Is there a bond in the 4fσu state of an electron and the charges 0.8 and 0.8?

An electron in ℝ³ has H = −½Δ − 0.8/r_A − 0.8/r_B in atomic units, with A and B fixed R apart. In ξ = (r_A+r_B)/R and η = (r_B−r_A)/R, the level that becomes 4f in the united atom, 4fσu, has axial angular momentum m = 0, no node in ξ and 3 nodes in η. With its energy E(R), does W = E + 0.64/R have a well, or dip under its limit at infinite R?

Bounds are rounded outwards (lower ones down, upper ones up), with the well's depth rounded down and distances after "good to" up. The percentage comes from the printed numbers.

At large R, 4fσu becomes the antisymmetric pair of n = 2 parabolic states with n₁ = 0, n₂ = 1, at −2/25. There W ≈ −2/25 − 4/(25R) − 3/R² − 15/(2R³) (uncertified), which attracts at long range through the charges 0.8 and −0.2 of the fragments.

With E = −2p²/R², 2r_Ar_B(H−E) is the sum of X = −∂(ξ²−1)∂ + p²(ξ²−1) − 1.6Rξ on ξ > 1 and Y = −∂(1−η²)∂ + p²(1−η²) on |η| < 1. X's lowest eigenvalue α and Y's fourth β grow with p and cancel at the level, so 4fσu lies above a trial energy exactly when α + β > 0 there. On Laguerre and Legendre series, X and Y are diagonal plus a sum of squares. Dropping the squares beyond a cut gives exact floors under α and β, and zeroing the coefficients beyond it gives ceilings.
An uncertified scan of the curve suggests three distances, and their energies the trial value W = −0.0897, where p² = 0.32R + 0.04485R²:
R = 20, p² ≈ 24.340: α ≥ −24.67 and β ≥ 24.72, so α + β ≥ 0.05.
R = 25, p² ≈ 36.031: α ≤ −30.58 and β ≤ 30.52, so α + β ≤ −0.06.
R = 30, p² ≈ 49.965: α ≥ −36.5 and β ≥ 36.7, so α + β ≥ 0.2.
So W is under −0.0897 at 25 but above it at 20 and 30, and has a minimum between. Shorter cuts at N Laguerre and L Legendre terms of the right parity show how many that takes:
N | L | W(20) ≥ | W(25) ≤ | W(30) ≥ | well? | time
2 | 3 | −0.09582 | −0.08842 | −0.11004 | undecided | 7 ms
2 | 4 | −0.08961 | −0.08992 | −0.09044 | undecided | 7 ms
2 | 5 | −0.08951 | −0.08996 | −0.08876 | yes | 7 ms
3 | 6 | −0.08936 | −0.08997 | −0.08866 | yes | 7 ms

Closer triples narrow it. W(23) is at least 7.9×10⁻⁵ under W(22) and 4.6×10⁻⁵ under W(24). W(23) is at least 4.5×10⁻⁶ under W(22.8) and 3.9×10⁻⁷ under W(23.2). W(23.08) is at least 3.2×10⁻⁸ under W(23.06) and 1.6×10⁻⁸ under W(23.1). So a minimum lies within 0.02 of 23.08, where W ≤ −0.09015.

Here are more enclosures along 4fσu. The kinetic energy T, and W's slope, which the virial theorem gives as −(W+T)/R from unrounded values, are uncertified.
R | E | W + 2/25 | T | slope
14 | [−0.1218, −0.1217] | [0.0039, 0.0041] | 0.144 | −0.0048
18 | [−0.1230, −0.1229] | [−0.0075, −0.0073] | 0.112 | −0.0014
23 | [−0.1180, −0.1179] | [−0.0102, −0.0100] | 0.0904 | −1×10⁻⁵
29 | [−0.1111, −0.1110] | [−0.0091, −0.0089] | 0.0803 | 0.00030
37 | [−0.1041, −0.1040] | [−0.0069, −0.0067] | 0.0779 | 0.00024
58 | [−0.0948, −0.0947] | [−0.0038, −0.0036] | 0.0790 | 8.2×10⁻⁵
80 | [−0.0905, −0.0904] | [−0.0025, −0.0024] | 0.0795 | 3.7×10⁻⁵

To cover the gaps between these points, note that the product RE falls as R grows, with slope −T. So a floor under E at R keeps W ≥ −0.1 inwards as far as (RE + 0.64)/(−0.1):
E(80) ≥ −0.0905 gives RW ≥ −6.6, good to 66.
E(66) ≥ −0.0929 gives RW ≥ −5.4914, good to 55.
E(55) ≥ −0.0957 gives RW ≥ −4.6235, good to 46.3.
E(46.3) ≥ −0.0988 gives RW ≥ −3.93444, good to 39.4.
E(39.4) ≥ −0.103 gives RW ≥ −3.4182, good to 34.2.
E(34.2) ≥ −0.107 gives RW ≥ −3.0194, good to 30.2.
E(30.2) ≥ −0.11 gives RW ≥ −2.682, good to 26.9.
E(26.9) ≥ −0.114 gives RW ≥ −2.4266, good to 24.3.
E(24.3) ≥ −0.1165 gives RW ≥ −2.19095, good to 22.
E(22) ≥ −0.1192 gives RW ≥ −1.9824, good to 19.9.
E(19.9) ≥ −0.122 gives RW ≥ −1.7878, good to 17.9.
E(17.9) ≥ −0.124 gives RW ≥ −1.5796, good to 15.8.
E(15.8) ≥ −0.124 gives RW ≥ −1.3192, good to 13.2.
E(13.2) ≥ −0.121 gives RW ≥ −0.9572, good to 9.6.
E(9.6) ≥ −0.106 gives RW ≥ −0.3776, good to 3.8.
E(3.8) ≥ −0.0826 gives RW ≥ 0.32612, good to 0.
That is 16 steps. W ≥ −0.092 takes 40 steps (0.1 s). W ≥ −0.0904 takes 111 steps (0.5 s).

So the least W for R ≤ 80 is in [−0.0904, −0.09015], a gap of 2.5% of the depth 0.0101 that comes next. 4fσu is bound by at least 0.0101 hartree (0.27 eV) against −2/25. Multiplying both charges by t, at R/t, multiplies E by t² and the repulsion by t³, so it stays bound for t < 1 + 0.0101×23.08/0.64, which is at least 1.36.